Conditions for an energy difference from 2-RDM bounds: 6 electrons in 5 orbitals of silanol with its O–Si bond stretched to 2.80 Å

Silanol (H₄OSi, SMILES O[SiH3]), with its O–Si bond stretched from 1.63 to 2.80 Å. Bond lengths in Å: Si–H4 1.46. We keep 6 electrons in 5 localized RHF/cc-pVDZ orbitals, and freeze the other 20. Filled in the mean field: 1 = σ(Si–H4), 2 = p(O), 3 = σ(O–Si). Empty: 4 = σ*(O–Si), 5 = σ*(Si–H4).

H = Σ h_pq E_pq + ½ Σ (pq|rs)(E_pq E_rs − δ_qr E_ps), where E_pq = a_p†a_q + b_p†b_q, and a and b annihilate up and down electrons. Our bounds are for this finite model, defined by these rounded integrals, with h_pq = h_qp, (pq|rs) = (qp|rs) = (rs|pq) and all others zero. Repulsion integrals under 4 were replaced by their mean field. All energies are in millihartree.
h11 = −1923, h22 = −2550, h33 = −2466, h44 = −1754, h55 = −1306, h12 = −1, h13 = −24, h14 = 65, h23 = 8, h25 = −39, h34 = −394, h35 = 59, h45 = 163
(11|11) = 592, (11|22) = 158, (11|33) = 202, (11|44) = 292, (11|55) = 493, (22|22) = 751, (22|33) = 560, (22|44) = 329, (22|55) = 175, (33|33) = 566, (33|44) = 362, (33|55) = 220, (44|44) = 358, (44|55) = 297, (55|55) = 458
(13|13) = 4, (14|14) = 19, (15|15) = 113, (23|23) = 35, (24|24) = 10, (34|34) = 116, (35|35) = 11, (45|45) = 23
(11|12) = 5, (11|13) = −12, (11|15) = −79, (11|23) = −4, (11|25) = −7, (11|34) = −55, (11|35) = 32, (11|45) = 9, (22|13) = 4, (22|14) = −15, (22|15) = 15, (22|25) = 25, (22|34) = 187, (22|35) = −41, (22|45) = −36, (33|13) = 8, (33|14) = −20, (33|15) = 24, (33|25) = 14, (33|34) = 141, (33|35) = −30, (33|45) = −37, (44|13) = 6, (44|14) = −4, (44|15) = 38, (44|34) = 8, (44|35) = −4, (44|45) = −9, (55|13) = −6, (55|14) = −4, (55|15) = −64, (55|25) = −6, (55|34) = −52, (55|35) = 26, (55|45) = 6
(13|14) = −7, (13|15) = 13, (13|34) = −4, (13|45) = −7, (14|35) = −6, (14|45) = 17, (15|34) = −11, (15|35) = −5, (15|45) = −9, (23|24) = 17, (23|25) = −4, (25|34) = 10, (34|35) = −25, (34|45) = −12, (35|45) = −5

Let Δ be the energy of the lowest triplet with 6 electrons less that of the lowest singlet with 6, which is a spin gap within these orbitals. The difference of two lower bounds only estimates Δ. A rigorous window takes each lower bound against the other state's upper bound, so its width is the sum of the two gaps. Which conditions narrow it? The variational 2-RDM (two-electron reduced density matrix) lower bound, or bootstrap, is a semidefinite program. Its unknowns are the one- and two-body moments (expectation values), and it minimizes ⟨H⟩ under conditions that the true state meets. The moments that it finds, the minimizer, need not be those of any state. They can be taken real, and averaged over spin rotations. For an open shell, averaging over rotations makes the program smaller but the bound weaker. We start with the sum rules ⟨N⟩ = 6, ⟨E_pq N⟩ = 6⟨E_pq⟩ and ⟨S²⟩ = 0 for the singlet, or ⟨N⟩ = 6, ⟨E_pq N⟩ = 6⟨E_pq⟩ and ⟨S²⟩ = 2 for the triplet, and with ⟨O†O⟩ ≥ 0 for every O that removes two electrons (the P condition), adds two (Q) or moves one (G). At each step we try further conditions, going on to larger ones, up to a limit, if none gains much. We shortlist them by their results, and from that list keep for both states the cheapest that narrows the window at least two thirds as much as the best. Where a cost differs between the states we give the larger.

For orbital 1, say, α1 = a1†a1, β1 = b1†b1, α1′ = 1 − α1, n1 = E11, m1 = 2 − n1, q1 = n1 − 1, S1 is its spin, and z1 and s1 project on zero and single occupation. Numbers are computed in floating point unless they are called proved. Proved bounds are rounded outwards. Unproved energies and gains can be off by 1 in their last digit, as we round them so that they add up. Working uses the printed numbers, an expectation value given without working uses the unrounded moments, and a 0 may be a small number rounded.

The upper bounds come from trial states. Their main configurations are given as the number of electrons in each orbital, with their weights rounded down.
With 6 electrons, the lowest singlet eigenvector is at −8405.059, with 22200 93.3%, 22020 4.0%, 22110 1.1%, 02202 0.77%, 22011 0.37%, 12111 0.04%.
With 6 electrons, the lowest triplet eigenvector is at −8320.119, with 21210 84.4%, 21120 9.7%, 21201 3.6%, 21111 0.96%, 01212 0.73%, 11211 0.13%.
They put Δ at 84.940.

Step 1. P, Q and G leave gaps of 0.876 and 2.285. So the difference of the two lower bounds has an error of −1.409, and the window on Δ has width 3.161.

We look at the singlet. We show a few of the moments, rounded, in units of 10⁻⁵. We mostly pick ones that differ a lot from the trial state's, or that a test below depends on.
moment | meaning | trial state | minimizer
z1 | σ(Si–H4) empty | 839 | 920
m1m3 | holes in σ(Si–H4) times holes in σ(O–Si) | 233 | 950
m1n4 | holes in σ(Si–H4) times electrons in σ*(O–Si) | 298 | 1116
n4n5 | electrons in σ*(O–Si) times electrons in σ*(Si–H4) | 654 | 1409
S1·S3 | spin correlation of σ(Si–H4) and σ(O–Si) | −44 | −29
E41² | a pair from σ(Si–H4) to σ*(O–Si) | −2361 | −4941
E41E53 | electrons from σ(Si–H4) to σ*(O–Si) and from σ(O–Si) to σ*(Si–H4) | 2283 | 5446
Against the trial state, the minimizer changes the terms of H that move no electrons by +1.04. Among the others, it saves most on moving two electrons from σ(Si–H4) and σ(O–Si) to σ*(O–Si) and σ*(Si–H4) (−0.54), then a pair from σ(Si–H4) to σ*(O–Si) (−0.49), then a pair from σ(Si–H4) to σ*(Si–H4) (−0.35).

To find the numbered tests, we scan thousands of simple inequalities at the minimizer, and pick a few that it breaks, favouring short ones with a large estimated gain.

(1) The spin of σ(O–Si) can couple to σ(Si–H4) only while that holds one electron, and S1·S3 is −¾ in a singlet and ¼ in a triplet. So S1·S3 ≥ −¾ s1.
⟨¾ s1 + S1·S3⟩ = ¾(26) + (−29) = −9.5, which is impossible. The trial state gives 5.4.

We look at the triplet. The unit is now 10⁻⁴.
moment | meaning | trial state | minimizer
q2 | excess electrons in p(O) | 3 | 232
s2 | p(O) singly occupied | 9989 | 9759
m1n5 | holes in σ(Si–H4) times electrons in σ*(Si–H4) | 346 | 491
S1·S2 | spin correlation of σ(Si–H4) and p(O) | 5 | 60
E51² | a pair from σ(Si–H4) to σ*(Si–H4) | −1756 | −2103
Against the trial state, the minimizer changes the terms of H that move no electrons by −0.04. Among the others, it saves most on moving a pair from σ(Si–H4) to σ*(Si–H4) (−3.93).

(2) X = β1′ + β2 − α1′ takes integer values, so X(X − 1) ≥ 0.
⟨½X(X − 1)⟩ = ⟨α1′ − α1′β1′ − α1′β2 + β1′β2⟩ = 128 − 119 − 87 + 47 = −31, which is impossible. The trial state gives 6.9.

Erdahl's T1 condition is ⟨O†O + OO†⟩ ≥ 0 for any sum O of products of three annihilators. The three-body terms cancel.
(3) This tests the amplitude for moving an electron from σ*(O–Si) to σ*(Si–H4) with the T1 operators u = a1b2a5 and v = a1b2a4, writing (u,v) for ⟨u†v + vu†⟩.
(u,u) = ⟨α1β2α5 + α1′β2′α5′⟩ = ⟨α1′ − α1′β2 − α1′α5 + β2α5⟩ = 128 − 87 − 123 + 133 = 51
(v,v) = ⟨α1β2α4 + α1′β2′α4′⟩ = ⟨α1′ − α1′β2 − α1′α4 + β2α4⟩ = 128 − 87 − 57 + 1911 = 1895
(u,v) = ⟨−a5†a4α1′ + a5†a4β2⟩ = −7 + (−400) = −407
For O = 5u + v, (O,O) = 25(51) + 1895 + 10(−407) = −900, which is impossible. The trial state gives 122.

T2 is like T1, but for products of a creator followed by two annihilators. Braces limit O to some orbitals. Three sets in braces give the orbitals for each of O's three factors. Doublet or quartet limits O to that spin. We can ask that a few orbitals have a positive reduced density matrix, with only the electron numbers and spins that the other orbitals can complete. Its higher moments are new unknowns, shared with any other condition on those orbitals.
A condition's cost is its number of Lagrange multipliers: one for an equation or inequality, and r(r + 1)/2 for each spin block with r rows, which makes 1000 for P, Q and G. Its gain is the rise in the bound when we add it and solve again.
To search for good orbitals for a type of condition, we estimate the gains of many choices for one state, solve with up to three of the most promising, and list the best for that state. Other candidates may just take the orbitals of a numbered test. In all we solve with 15 conditions, and list 8.
condition | cost | singlet's gain | triplet's gain | error | width
T1 on {1,2} | 3 | 0.000 | 0.000 | −1.409 | 3.161
(3) with any coefficients | 3 | 0.000 | 0.596 | −0.813 | 2.565
T2 on {1}†{1}{1,2} | 7 | 0.000 | 0.413 | −0.996 | 2.748
quartet T1 on {1,2,3,4} | 10 | 0.000 | 0.000 | −1.409 | 3.161
T1 on {1}{2}{4,5} | 13 | 0.000 | 0.729 | −0.680 | 2.432
density matrix of {1,3} | 15 | 0.006 | 0.026 | −1.389 | 3.129
density matrix of {4,5} | 15 | 0.000 | 0.942 | −0.467 | 2.219
(2) for every choice of orbitals | 20 | 0.000 | 0.422 | −0.987 | 2.739
We keep T1 on {1}{2}{4,5}, and the gaps become 0.876 and 1.556.

Step 2. The triplet has the larger gap.
moment | meaning | trial state | minimizer
q2 | excess electrons in p(O) | 3 | 224
s2 | p(O) singly occupied | 9989 | 9767
z1 | σ(Si–H4) empty | 82 | 103
S1·S4 | spin correlation of σ(Si–H4) and σ*(O–Si) | 0 | 44
E51² | a pair from σ(Si–H4) to σ*(Si–H4) | −1756 | −1965

The negative eigenvalues of the whole T1 matrix, over spin orbitals, add up to −278 in those units, with most weight on products of the orbitals 145 (43%), 135 (25%), 345 (11%) and 125 (5%). Those of T2 add up to −1231, led by 1†14 (11%), 4†15 (10%), 5†45 (10%) and 5†15 (7%).

(4) The spin of σ*(O–Si) can couple to σ(Si–H4) only while that holds one electron. So S1·S4 ≤ ¼ s1.
⟨¼ s1 − S1·S4⟩ = ¼(26) − 44 = −37.5, which is impossible. The trial state gives 5.

T2′ extends T2 by letting each of its two squares add its own single annihilators, on any of the same orbitals, to O.
We solve with 12 conditions, and list 7.
condition | cost | singlet's gain | triplet's gain | error | width
(4) alone | 1 | 0.000 | 0.327 | −0.353 | 2.105
density matrix of {1,5} | 15 | 0.008 | 0.016 | −0.672 | 2.408
density matrix of {1,4} | 15 | 0.005 | 0.433 | −0.252 | 1.994
(4) for every choice of orbitals | 20 | 0.005 | 0.432 | −0.253 | 1.995
T2′ on {1}†{4}{1,4} | 29 | 0.001 | 0.356 | −0.325 | 2.075
T1 on {1,4,5} | 37 | 0.107 | 0.810 | +0.023 | 1.515
quartet T1 | 55 | 0.000 | 0.000 | −0.680 | 2.432
We keep T1 on {1,4,5}, and the gaps become 0.769 and 0.746.

Step 3. The singlet has the larger gap. The unit is now 10⁻⁵.
moment | meaning | trial state | minimizer
z1 | σ(Si–H4) empty | 839 | 902
m1m3 | holes in σ(Si–H4) times holes in σ(O–Si) | 233 | 1014
m1n4 | holes in σ(Si–H4) times electrons in σ*(O–Si) | 298 | 1147
S1·S2 | spin correlation of σ(Si–H4) and p(O) | 0 | −9
E41E53 | electrons from σ(Si–H4) to σ*(O–Si) and from σ(O–Si) to σ*(Si–H4) | 2283 | 4758

(5) The spin of σ(Si–H4) can't pair fully with p(O) and σ(O–Si) at once. They have spin j ≤ 1, and its product with a spin ½ is at least −(j + 1)/2. So S1·(S2 + S3) ≥ −s1.
⟨s1 + S1·S2 + S1·S3⟩ = 18 + (−9) + (−20) = −11, which is impossible. The trial state gives 21.5. Mixing in 11/32.5 ≈ 34% of the trial state would repair it, so alone it can close at most that much of the gap.

(6) W = S1·S3 − S1·S5 vanishes unless σ(Si–H4) has an unpaired electron. If only orbital 3 has one too, W ≥ −¾, and if only 5 has, W ≥ −¼. If both have, W is 0 in the quartet and ±½√3 in the doublets. So, rounding down, W ≥ −⅞ s1.
⟨⅞ s1 + S1·S3 − S1·S5⟩ = ⅞(18) + (−20) − 11 = −15.25, which is impossible. The trial state gives 13.9. So alone it can close at most 15.25/29.15 ≈ 52% of the gap.

We solve with 23 conditions, and list 11.
condition | cost | singlet's gain | triplet's gain | error | width
(5) alone | 1 | 0.004 | 0.000 | +0.019 | 1.511
(6) alone | 1 | 0.007 | 0.000 | +0.016 | 1.508
density matrix of {1,4} | 15 | 0.007 | 0.003 | +0.019 | 1.505
density matrix of {1,3} | 15 | 0.003 | 0.088 | +0.108 | 1.424
(5) for every choice of orbitals | 30 | 0.004 | 0.000 | +0.019 | 1.511
T1 on {1,3,5} | 37 | 0.013 | 0.000 | +0.010 | 1.502
T2′ on {1,3}†{1}{3} | 39 | 0.003 | 0.059 | +0.079 | 1.453
T1 on {3}{1,5}{3,4,5} | 51 | 0.118 | 0.151 | +0.056 | 1.246
quartet T2 on {1,3}†{1,4}{3,4,5} | 55 | 0.371 | 0.000 | −0.348 | 1.144
T2′ on {1,5} | 81 | 0.004 | 0.000 | +0.019 | 1.511
T2′ on {1,4}†{1}{4,5} | 115 | 0.086 | 0.000 | −0.063 | 1.429
We keep T1 on {3}{1,5}{3,4,5}, and the gaps become 0.651 and 0.595. The window is narrower, but the two errors cancel less well than before.

Step 4. The singlet has the larger gap.
moment | meaning | trial state | minimizer
m2 | holes in p(O) | 58 | 257
z1 | σ(Si–H4) empty | 839 | 881
m1m3 | holes in σ(Si–H4) times holes in σ(O–Si) | 233 | 772
m1n4 | holes in σ(Si–H4) times electrons in σ*(O–Si) | 298 | 854
E43 | an electron from σ(O–Si) to σ*(O–Si) | −11793 | −11788

(7) W = 3 S1·S3 + S1·S4 vanishes unless σ(Si–H4) has an unpaired electron. If only orbital 3 has one too, W ≥ −9/4, and if only 4 has, W ≥ −¾. If both have, W is 1 in the quartet and −1 ± ½√7 in the doublets. So, rounding down, W ≥ −(19/8) s1.
⟨(19/8) s1 + 3 S1·S3 + S1·S4⟩ = (19/8)(23) + 3(−35) + 8 ≈ −42, which is impossible. The trial state gives 19.5.

(8) This tests the amplitude for moving two electrons from σ(O–Si) to σ*(O–Si) and σ*(Si–H4) with the T1 operators u = a1b4a5, v = a3a5b5 and w = a1a3b3.
(u,u) = ⟨α1β4α5 + α1′β4′α5′⟩ = ⟨α1′ − α1′β4 − α1′α5 + β4α5⟩ = 197
(v,v) = ⟨α3α5β5 + α3′α5′β5′⟩ = ⟨α3′ − α3′α5 − α3′β5 + α5β5⟩ = 5267
(w,w) = ⟨α1α3β3 + α1′α3′β3′⟩ = ⟨1 − α1′ − α3′ − β3′ + α1′α3′ + α1′β3′ + α3′β3′⟩ = 93614
(u,v) = ⟨−a3†b5†b4a1⟩ = −511
(u,w) = ⟨−a5†b4†b3a3⟩ = −4187
(v,w) = ⟨−a5†b5†b3a1⟩ = −420
For O = 20u + 2v + w, (O,O) = 400(197) + 4(5267) + 93614 + 80(−511) + 40(−4187) + 4(−420) = −16558, which is impossible. The trial state gives 13248. So alone it can close at most 16558/29806 ≈ 56% of the gap.

We solve with 14 conditions, and list 9.
condition | cost | singlet's gain | triplet's gain | error | width
(8) alone | 1 | 0.044 | 0.000 | +0.012 | 1.202
T1 on {1,3,5} | 37 | 0.001 | 0.001 | +0.056 | 1.244
T1 on {1,3,4} | 37 | 0.000 | 0.007 | +0.063 | 1.239
quartet T1 | 55 | 0.000 | 0.000 | +0.056 | 1.246
(7) for every choice of orbitals | 60 | 0.020 | 0.000 | +0.036 | 1.226
density matrix of {1,4,5} | 91 | 0.306 | 0.297 | +0.047 | 0.643
density matrix of {1,3,4} | 91 | 0.141 | 0.117 | +0.032 | 0.988
T1 on {1,3}{3,5}{3,4,5} | 101 | 0.195 | 0.056 | −0.083 | 0.995
T2′ on {1,2,4}†{1}{3} | 111 | 0.024 | 0.000 | +0.032 | 1.222
We keep the density matrix of {1,4,5}, and the gaps become 0.345 and 0.298.

Step 5. The singlet has the larger gap.
moment | meaning | trial state | minimizer
m1n4 | holes in σ(Si–H4) times electrons in σ*(O–Si) | 298 | 477
m1n5 | holes in σ(Si–H4) times electrons in σ*(Si–H4) | 3359 | 3482
m3n5 | holes in σ(O–Si) times electrons in σ*(Si–H4) | 1119 | 1204
S1·S4 | spin correlation of σ(Si–H4) and σ*(O–Si) | −5 | −34
E41E53 | electrons from σ(Si–H4) to σ*(O–Si) and from σ(O–Si) to σ*(Si–H4) | 2283 | 3706

(9) This tests the amplitude for moving an electron from σ*(O–Si) to σ*(Si–H4) with the T1 operators u = a1a3b5, v = a1a3b4 and w = a1b2a4.
(u,u) = ⟨α1α3β5 + α1′α3′β5′⟩ = ⟨β5 + α1′α3′ − α1′β5 − α3′β5⟩ = 1122 + 74 − 874 − 297 = 25
(v,v) = ⟨α1α3β4 + α1′α3′β4′⟩ = ⟨β4 + α1′α3′ − α1′β4 − α3′β4⟩ = 5005 + 74 − 108 − 4317 = 654
(w,w) = ⟨α1β2α4 + α1′β2′α4′⟩ = ⟨α4 + α1′β2′ − α1′α4 − β2′α4⟩ = 5005 + 10 − 131 − 30 = 4854
(u,v) = ⟨b5†b4 − b5†b4α1′ − b5†b4α3′⟩ = −1019 − (−20) − (−892) = −107
(u,w) = ⟨−a3†b5†b2a4⟩ = −303
(v,w) = ⟨−a3†b4†b2a4⟩ = −35
For O = 17u + 3v + w, (O,O) = 289(25) + 9(654) + 4854 + 102(−107) + 34(−303) + 6(−35) = −3461, which is impossible. The trial state gives 1063.

We solve with 16 conditions, and list 8.
condition | cost | singlet's gain | triplet's gain | error | width
(9) with any coefficients | 6 | 0.016 | 0.000 | +0.031 | 0.627
T1 on {3,4,5} | 37 | 0.007 | 0.000 | +0.040 | 0.636
T1 on {1}{2,3}{4,5} | 46 | 0.020 | 0.006 | +0.033 | 0.617
quartet T1 | 55 | 0.000 | 0.018 | +0.065 | 0.625
T2 on {1,3,4}†{3}{4,5} | 99 | 0.020 | 0.000 | +0.027 | 0.623
T1 on {1,3,4,5} | 220 | 0.156 | 0.043 | −0.066 | 0.444
density matrices of {1,3,5}, {2,4,5} and {3,4,5} | 273 | 0.127 | 0.143 | +0.063 | 0.373
T2′ on {1,3}†{1,3}{4,5} | 336 | 0.075 | 0.000 | −0.028 | 0.568
We keep T1 on {1,3,4,5}, and the gaps become 0.189 and 0.255. The window is narrower, but the two errors cancel less well than before.

Step 6. The triplet has the larger gap. The unit is now 10⁻⁴.
moment | meaning | trial state | minimizer
s2 | p(O) singly occupied | 9989 | 9981
s4 | σ*(O–Si) singly occupied | 8641 | 8665
S4·S5 | spin correlation of σ*(O–Si) and σ*(Si–H4) | −81 | −88
E52 | an electron from p(O) to σ*(Si–H4) | 211 | 235
E51E43 | electrons from σ(Si–H4) to σ*(Si–H4) and from σ(O–Si) to σ*(O–Si) | −15 | 53

We solve with 19 conditions, and list 8.
condition | cost | singlet's gain | triplet's gain | error | width
quartet T1 | 55 | 0.000 | 0.060 | −0.006 | 0.384
T1 on {1,2,4,5} | 220 | 0.026 | 0.077 | −0.015 | 0.341
T2 on {2,3,4}†{1,5}{1,3,5} | 345 | 0.000 | 0.007 | −0.059 | 0.437
density matrix of {2,3,4,5} | 475 | 0.129 | 0.203 | +0.008 | 0.112
T2′ on {1,2,3} | 606 | 0.000 | 0.001 | −0.065 | 0.443
T2′ on {2,3,4,5}†{2,5}{4,5} | 744 | 0.001 | 0.026 | −0.041 | 0.417
all of T1 | 875 | 0.123 | 0.197 | +0.008 | 0.124
T2 on {1,2,3,4,5}†{1,4}{1,2,5} | 1865 | 0.025 | 0.084 | −0.007 | 0.335
We keep the density matrix of {2,3,4,5}, and the gaps become 0.060 and 0.052.

For comparison, P, Q and G would leave 0.075 and 0.117 with all of T1 at a cost of 875, or 0.001 and 0.012 with all of T2′ at a cost of 10455.

For the member of the multiplet with Sz = S, which S₊ annihilates, instead of the average over rotations, P, Q and G alone would cost 2795 and leave an energy gap of 0.005 for the triplet.

For the conditions that we kept, the Lagrange multipliers write H as a constant plus terms with nonnegative expectation values (a sum-of-squares certificate, too long to print). Rounding them and the trial states, checking in exact arithmetic and rounding the result outwards proves −8405.120 ≤ E(singlet) ≤ −8405.058 and −8320.172 ≤ E(triplet) ≤ −8320.118.
So 84.886 ≤ Δ ≤ 85.002.